Stability against breakup of charges (−2, −3, +6, −1) of masses (5, 5, 1, 1)

Four point charges move in continuous three-dimensional space, with H = Σ pᵢ²/2mᵢ + Σᵢ<ⱼ qᵢqⱼ/rᵢⱼ and ħ = 1. Particles 1 to 4 have charges −2, −3, +6, −1 and masses 5, 5, 1, 1. E is the bottom of the spectrum, at zero total momentum. Labels such as 13 name groups of particles. Is there a bound state, and by how much?

All bounds are rounded outwards (lower ones down, upper ones up). Percentages come from the printed numbers and, except the first trial function's, are rounded down.

By the HVZ theorem the continuum starts at the lowest breakup into two fragments. A trial energy proves binding only against lower bounds on those. A fragment with no attraction counts as 0, and a pair with attraction −g/r and ν = 1/mᵢ + 1/mⱼ has −g²/(2ν). Triples are bounded below by a verified local energy (Barta) or by their pairs. Upper bounds come from Gaussians or from their own breakups. Rounded outwards:
13: g = 12, ν = 1.2, energy −60
23: g = 18, ν = 1.2, energy −135
34: g = 6, ν = 2, energy −9
123: [−170.120, −169.804], at least 25% below its pair 23
134: [−66.336, −66.172], at least 10% below its pair 13
234: [−138.946, −138.669], at least 2.7% below its pair 23

The breakups are:
fragments | their charges | energy
123 + 4 | +1, −1 | [−170.120, −169.804]
234 + 1 | +2, −2 | [−138.946, −138.669]
14 + 23 | −3, +3 | −135
134 + 2 | +3, −3 | [−66.336, −66.172]
13 + 24 | +4, −4 | −60
12 + 34 | −5, +5 | −9
124 + 3 | −6, +6 | 0
The lowest is 123 + 4. If the lowest breakup has oppositely charged fragments, their 1/r tail binds them. Here every breakup is of that type. So the system is bound whatever a trial function gives.

A first trial function is exp(−Σ aᵢⱼrᵢⱼ²), with a₁₃ = 10, a₂₃ = 61, a₃₄ = 0.075 and the rest zero. Its kinetic energy is (3/2)Σaν ≈ (3/2)(10 × 1.2 + 61 × 1.2 + 0.075 × 2) ≈ 128.0. Each ⟨1/r⟩ is √(8/(πΩ)), where Ω is the pair's resistance in a network of conductances aᵢⱼ: Ω₁₂ = 0.1164, Ω₁₃ = 0.1000, Ω₁₄ = 13.43, Ω₂₃ = 0.01639, Ω₂₄ = 13.35, Ω₃₄ = 13.33. The potential energy is 6 × 4.677 − 12 × 5.046 + 2 × 0.4354 − 18 × 12.46 + 3 × 0.4367 − 6 × 0.4371 ≈ −257.2. The total, about −129.2, is 24% short of −170.120.

Sums of such Gaussians, with every aᵢⱼ locally optimized as a random search adds terms, under a growing cap on their widths, give in ball arithmetic the upper bounds U. Margins are relative, and rounded down.
Gaussians | U | margin below −170.120 | below −169.804 (no proof) | seconds
1 | −142.2 | −16.5% | −16.3% | 0.02
3 | −164.1 | −3.54% | −3.36% | 0.06
8 | −169.5 | −0.365% | −0.180% | 0.2
20 | −170.159 | 0.0229% | 0.209% | 1
60 | −170.257 | 0.0805% | 0.266% | 2.9
200 | −170.269 | 0.0875% | 0.273% | 12

U first passes −170.120 with 20 Gaussians. The system is bound, by at least 0.149. A separate splitting of H into triples gives E ≥ −171.28, so the binding energy is at most 1.48.

In the last trial state (⟨1/r⟩ is rounded so as to raise the energy, and ⟨r⟩ is uncertified):
pairs | qᵢqⱼ | ⟨1/r⟩ | ⟨r⟩ | ⟨r⟩ of the pair alone
12 | +6 | 8.5203 | 0.150 | –
13 | −12 | 9.9110 | 0.147 | 0.150
14 | +2 | 0.91832 | 1.62 | –
23 | −18 | 15.098 | 0.0987 | 0.100
24 | +3 | 0.92537 | 1.62 | –
34 | −6 | 0.92740 | 1.62 | 0.500